Two qubits with ZZ coupling, and one mode with transverse coupling

With Pauli matrices X, Y, Z and an untruncated oscillator a, in units of a's quantum,
H = 0.25Z₁ + 0.5Z₂ − 0.25Z₁Z₂ + a†a + (0.5X₁ + 0.25X₂)(a + a†).
Bound the ground energy E from below, by sums of squares and by constraints on the ground state's moments.

Bounds are rounded outwards (lower ones down, upper ones up). Gaps and percentages come from the printed numbers.

H is real and commutes with Z₁Z₂(−1)^(a†a). A Ritz state with up to 8 quanta gives E ≤ −1.18432699, which is S ≈ 0.184 below the uncoupled level at −1.000. Dropping the square A†A with A = 0.5X₁ + 0.25X₂ + a leaves −0.3125 + 0.25Z₁ + 0.5Z₂ − 0.25(X₁X₂ + Z₁Z₂), so E ≥ −1.3531, a gap of 0.92 S.

Any other squares A†A may be dropped too, if what remains acts on the qubits alone. Letting A combine a, a† and qubit operators of the same symmetry gives −1.1941, closing 94% of that gap. Further terms in A, the best pair first, with the runners-up in brackets:
X₁X₂a and X₁X₂a†: −1.18485, 99.7% closed (in their place, the pair with Z₁a would reach about −1.18531 and that with Z₁Z₂a −1.18592).

Pruned and rounded, such a certificate is H = R + Σ Qᵢⱼvᵢ†vⱼ, with Q positive semidefinite and given by its lower triangle:
v = (X₁, X₂, X₁Z₂, iY₁Z₂, iZ₁Y₂, a, a†, X₁X₂a, X₁X₂a†),
Q = [0.209; 0.173, 0.225; 0.225, 0.236, 0.333; −0.095, −0.12, −0.15, 0.075; 0.151, 0.18, 0.242, −0.114, 0.184; 0.186, 0.057, 0.057, −0.002, 0.003, 0.418; −0.051, −0.042, −0.057, 0.024, −0.038, −0.044, 0.015; 0.127, 0.262, 0.161, −0.111, 0.142, 0.028, −0.028, 0.484; 0.108, 0.103, 0.161, −0.07, 0.116, 0.028, −0.028, 0.044, 0.083].
Expanding reproduces H's terms with oscillators, here up to adjoints:
X₁a: 0.186 − 0.051 + 0.262 + 0.103 = 0.5
X₂a: 0.127 + 0.108 + 0.057 − 0.042 = 0.25
a†a: 0.418 + 0.015 + 0.484 + 0.083 = 1
iY₂a: 0.161 − 0.161 = 0
X₁Z₂a: 0.057 − 0.057 = 0
iY₁Z₂a: 0.002 + 0.024 − 0.142 + 0.116 = 0
iZ₁Y₂a: 0.111 − 0.07 − 0.003 − 0.038 = 0
a²: −0.044 + 0.044 = 0
X₁X₂a²: 0.028 − 0.028 = 0
X₁X₂a†a: 2·0.028 − 2·0.028 = 0
What remains is R = −1.124 − 0.05(Z₁ − Z₂) − 0.062(X₁X₂ + Y₁Y₂) − 0.08Z₁Z₂, whose lowest eigenvalue gives E ≥ −1.204. This short version closes 88% of the first gap.

Allowing every A that is linear in the oscillator is the same as minimizing ⟨H⟩ over moments of degree 2 with all ⟨A†A⟩ ≥ 0, and gives −1.18432736. An eigenstate also has ⟨[H, O]⟩ = 0.
A ground state has ⟨O†[H, O]⟩ ≥ 0 as well, since O cannot lower its energy. One case limits the fourth moment:
O = a²: ⟨X₁a†²a + 0.5X₂a†²a + 2a†²a²⟩ ≤ 0.

In the table O runs over the products whose commutator fits the degree, and ⟨Oᵢ†[H, Oⱼ]⟩ is a positive matrix.
constraints | moments | lower bound | gap/S | time
degree 2: squares | 27 | −1.18432736 | 2.0e-6 | 10 ms
and [H, O] | 27 | −1.18432726 | 1.5e-6 | 20 ms
and O†[H, O] | 27 | −1.18432726 | 1.5e-6 | 50 ms
degree 4: squares alone | 65 | −1.18432736 | 2.0e-6 | 30 ms
and O†[H, O] for O = a² | 65 | −1.18432718 | 1.0e-6 | 40 ms
and [H, O] | 65 | −1.18432710 | 6.0e-7 | 40 ms
and O†[H, O] | 65 | −1.18432701* | 1.1e-7 | 90 ms
*Proved, but the solver was too inaccurate to tell whether these constraints give more.
Squares of degree 4 alone gain nothing, as their quartic terms cannot cancel. The solver's residuals are bounded with the ground state's ‖aᵏψ‖ ≤ 0.75ᵏ, which follows from taking those powers for O. Maximizing ⟨H⟩ under the last row's constraints gives E ≤ −1.1843270 with no trial state, which beats the Ritz bound that the gaps are taken from.

With ⟨H⟩ held below the Ritz bound, the sixth row encloses these moments of the equal mixture of ground states:
moment | first row's optimum (uncertified) | proved
⟨Z₁⟩ | −0.823 | [−0.8226, −0.8225]
⟨Z₂⟩ | −0.940 | [−0.9397, −0.9396]
⟨Z₁Z₂⟩ | 0.805 | [0.8054, 0.8055]
⟨X₁a⟩ | −0.347 | [−0.3472, −0.3471]
⟨X₂a⟩ | −0.213 | [−0.2127, −0.2126]
⟨a²⟩ | 0.227 | [0.2267, 0.2268]
⟨a†a⟩ | 0.146 | [0.1460, 0.1461]